Weighted cluster bounds for the Kondo lattice model on the ladder with decorated rungs at n = 2/3

Spin-½ electrons move on an infinite one-dimensional lattice with sites A, B and C in each cell. Each site i also has a localized spin ½, labelled i′. Each cell's bonds, with the far end's cell offset in brackets, are of two types:
  α (legs): A–A(1), C–C(1)
  β (rungs): A–B, B–C
Coordination numbers are 3 for A and C, and 2 for B.

  H = −Σ_bonds t T_ij + Σ_sites J_K S_i·S_i′,

with T_ij = Σ_σ (c†_iσ c_jσ + h.c.), n_i = n_i↑ + n_i↓ and S_i the spin at i. Here t = 1 and J_K = 1.5. There are n = 2/3 electrons per site, or 2 per cell, and e is the ground-state energy per site. How well do clusters of 2 to 5 sites, and stars, bound e from below?

Bounds are rounded outwards (lower ones down, upper ones up), and levels are rounded down unless marked “about”. Unless stated otherwise, gaps and percentages come from the printed numbers.

Single bonds. Sharing each site's terms equally among its bonds writes H − μ Σ n_i, with μ = −2.4, as a sum of two-site operators h.
  α, 2 per cell (1 = A, 2 = A): h = −T_12 + 0.5(S_1·S_1′ + S_2·S_2′) + 0.8(n_1 + n_2). With N = 0 to 4 electrons the lowest levels are 0, 0.675 − 0.25√21 ≥ −0.4707, −0.4610, 2.275 − 0.25√21 ≥ 1.1293 and 3.2.
  β, 2 per cell (1 = A, 2 = B): h = −T_12 + 0.5 S_1·S_1′ + 0.75 S_2·S_2′ + 0.8 n_1 + 1.2 n_2. The levels are 0, −0.3528, −0.1354, 1.5879 and 4.
A cell has ⟨Σ n_i⟩ = 2, so e ≥ [2 × (−0.4707) + 2 × (−0.3528) − 2.4 × 2]/3 = −2.1490.

Stars. Give each site its own terms, with μ = −0.8, and half of each of its bonds. Its neighbours then enter through a single orbital 2, with hopping ½√(Σt²).
  A and C: Σt² = 3 × 1², so h = −√0.75 T_12 + 1.5 S_1·S_1′ + 0.8 n_1, with lowest levels 0, −1.0437, −1.2504, −0.6573 and 1.6 for N = 0 to 4.
  B: Σt² = 2 × 1², so h = −√0.5 T_12 + 1.5 S_1·S_1′ + 0.8 n_1, with lowest levels 0, −0.8881, −0.9947, −0.5569 and 1.6 for N = 0 to 4.
So e ≥ [2 × (−1.2504) − 0.9947 − 0.8 × 2]/3 = −1.6985.

Upper bounds come from trial states. Uncorrelated sites, filled at random so as to minimize just the on-site terms, have energy −0.75. A Fermi sea among frozen local spins (hardly any net spin) gives e ≤ −1.2891. Matrix-product states of bond dimension 16, 40 and 100 give e ≤ −1.3625, −1.4262 and −1.4495. A gap is the distance from a lower bound to −1.4495, relative to the energy −0.75 + 1.4495 = 0.6995 gained over the uncorrelated sites.

Anderson's clusters. Averaging a ground state over the lattice's symmetries keeps its energy and gives equivalent terms equal means. The equivalent sites are A ~ C. So if a cluster operator h has the same total coefficient, for each type of term, as one cell of H − μ Σ n_i, then 3e − 2μ = ⟨h⟩, which is at least the lowest level λ of h over all sectors of particle number and Sᶻ. Each bound has its own best μ, and a cluster's means refer to a mixture of the lowest states of h with the right density. The table gives the lower bound on e when each total is shared equally, and when the shares are optimized. Sites are named by position, so B1 is site B of cell 1.
row | sites | shape | bonds | largest sector | equal weights | optimized | gap | seconds
(a) | A0 B0 A1 | path | 1α 1β | 56 | −1.9805 | −1.9079 | 66% | <0.1
(b) | A0 B0 C0 A1 | path | 1α 2β | 346 | −1.9600 | −1.8069 | 51% | 0.3
(c) | A0 A1 B1 A2 | star | 2α 1β | 346 | −1.8745 | −1.6632 | 31% | 0.3
(d) | A0 B0 C0 A1 C1 | path | 2α 2β | 2252 | −1.7982 | −1.7716 | 46% | 1
(e) | A0 A1 B1 C1 A2 | tree | 2α 2β | 2252 | −1.7673 | −1.6206 | 24% | 2
Optimized, (c) with 4 sites beats every equal-weight row.

Number the sites as listed, from 1. Row (a) has bonds α 13, β 12. Its optimized weights, at μ = −1.26, round to
  h = −2 T_13 − 2 T_12 + 2.5 S_1·S_1′ + 0.5 S_3·S_3′ + 1.5 S_2·S_2′ + 2.06 n_1 + 0.46 n_3 + 1.26 n_2.
With 0, 1, 2, … electrons the lowest levels are about 0.00, −2.40, −3.204, −2.99, −1.54, 1.90, 7.56. The proved minimum gives e ≥ [−3.2036 − 1.26 × 2]/3 ≥ −1.9079.

Row (b) has bonds α 14, β 12 23. Its optimized weights, at μ = −1.6, round to
  h = −2 T_14 − 1.42 T_12 − 0.58 T_23 + 1.98 S_1·S_1′ + 0.08 S_3·S_3′ + 0.94 S_4·S_4′ + 1.5 S_2·S_2′ + 1.98 n_1 + 0.12 n_3 + 1.1 n_4 + 1.6 n_2.
The levels are about 0.00, −1.72, −2.221, −2.222, −2.16, −1.29, 1.01, 4.49, 9.60. The proved minimum gives e ≥ [−2.2218 − 1.6 × 2]/3 ≥ −1.8073. A separate certificate, not shown, has less rounded coefficients, and its own minimum over all particle numbers gives −1.8069.

Row (c) has bonds α 12 24, β 23. Its optimized weights, at μ = −1.24, round to
  h = −2(T_12 + T_24)/2 − 2 T_23 + 0.11(S_1·S_1′ + S_4·S_4′)/2 + 2.89 S_2·S_2′ + 1.5 S_3·S_3′ + 0.13(n_1 + n_4)/2 + 2.35 n_2 + 1.24 n_3.
The levels are about 0.00, −2.07, −2.509, −2.510, −2.468, −2.37, −1.50, 1.66, 7.44. The proved minimum gives e ≥ [−2.5100 − 1.24 × 2]/3 ≥ −1.6634. A separate certificate with less rounded coefficients gives −1.6632.

Row (e) has bonds α 12 25, β 23 34. In its certificate, at μ = −1.09, h is the sum over rows of the coefficient times the average of the operators.
operators | equal share | mean at equal shares (uncertified) | optimized coefficient, rounded
T_ij on β bonds, total −2:
  T_23 | 1/2 | 0.78 | −1.57
  T_34 | 1/2 | 1.04 | −0.43
S_i·S_i′ on A and C, total 3:
  S_1·S_1′, S_5·S_5′ | 1/2 | −0.23 | 0.51
  S_2·S_2′ | 1/4 | −0.07 | 2.4
  S_4·S_4′ | 1/4 | −0.33 | 0.09
n_i on A and C, total 2.18:
  n_1, n_5 | 1/2 | 0.55 | 0.3
  n_2 | 1/4 | 0.92 | 1.84
  n_4 | 1/4 | 0.68 | 0.04
The terms that leave no choice add −2(T_12 + T_25)/2 + 1.5 S_3·S_3′ + 1.09 n_3.
The levels are about 0.00, −1.90, −2.50, −2.681, −2.684, −2.674, −2.39, −2.07, −1.00, 1.75, 6.54. The proved minimum gives e ≥ [−2.6841 − 1.09 × 2]/3 ≥ −1.6214. A separate certificate with less rounded coefficients gives −1.6206. Equal weights let ⟨n_2⟩ exceed ⟨n_1⟩ by 0.37, and the optimum brings both to about 0.67.

Reweighting (e) gains 0.1467, or 46% of its gap at equal weights. By the unrounded bounds of separate runs, reweighting only n_i gives 19% of that gain, only S_i·S_i′ gives 16% and only T_ij gives 5%. Reweighting all but n_i gives 27%, all but S_i·S_i′ gives 26% and all but T_ij gives 62%.

The gap 0.1711 of (e) splits among the terms of H by the difference of their uncertified means:
term | coefficient per site | mean in the bound | in the best trial state | part of the gap
T_ij on α bonds | −2/3 | 1.0177 | 0.6828 | 0.223
T_ij on β bonds | −2/3 | 0.8809 | 0.7788 | 0.068
S_i·S_i′ on A and C | 1 | −0.1885 | −0.3234 | −0.135
S_i·S_i′ on B | 0.5 | −0.3326 | −0.3035 | 0.015

Result: −1.6206 ≤ e ≤ −1.4495, a gap of 24%. The lower bound comes from the separate certificate for row (e). The best mean-field energy found, −1.2891, is too high by 0.1604 to 0.3315.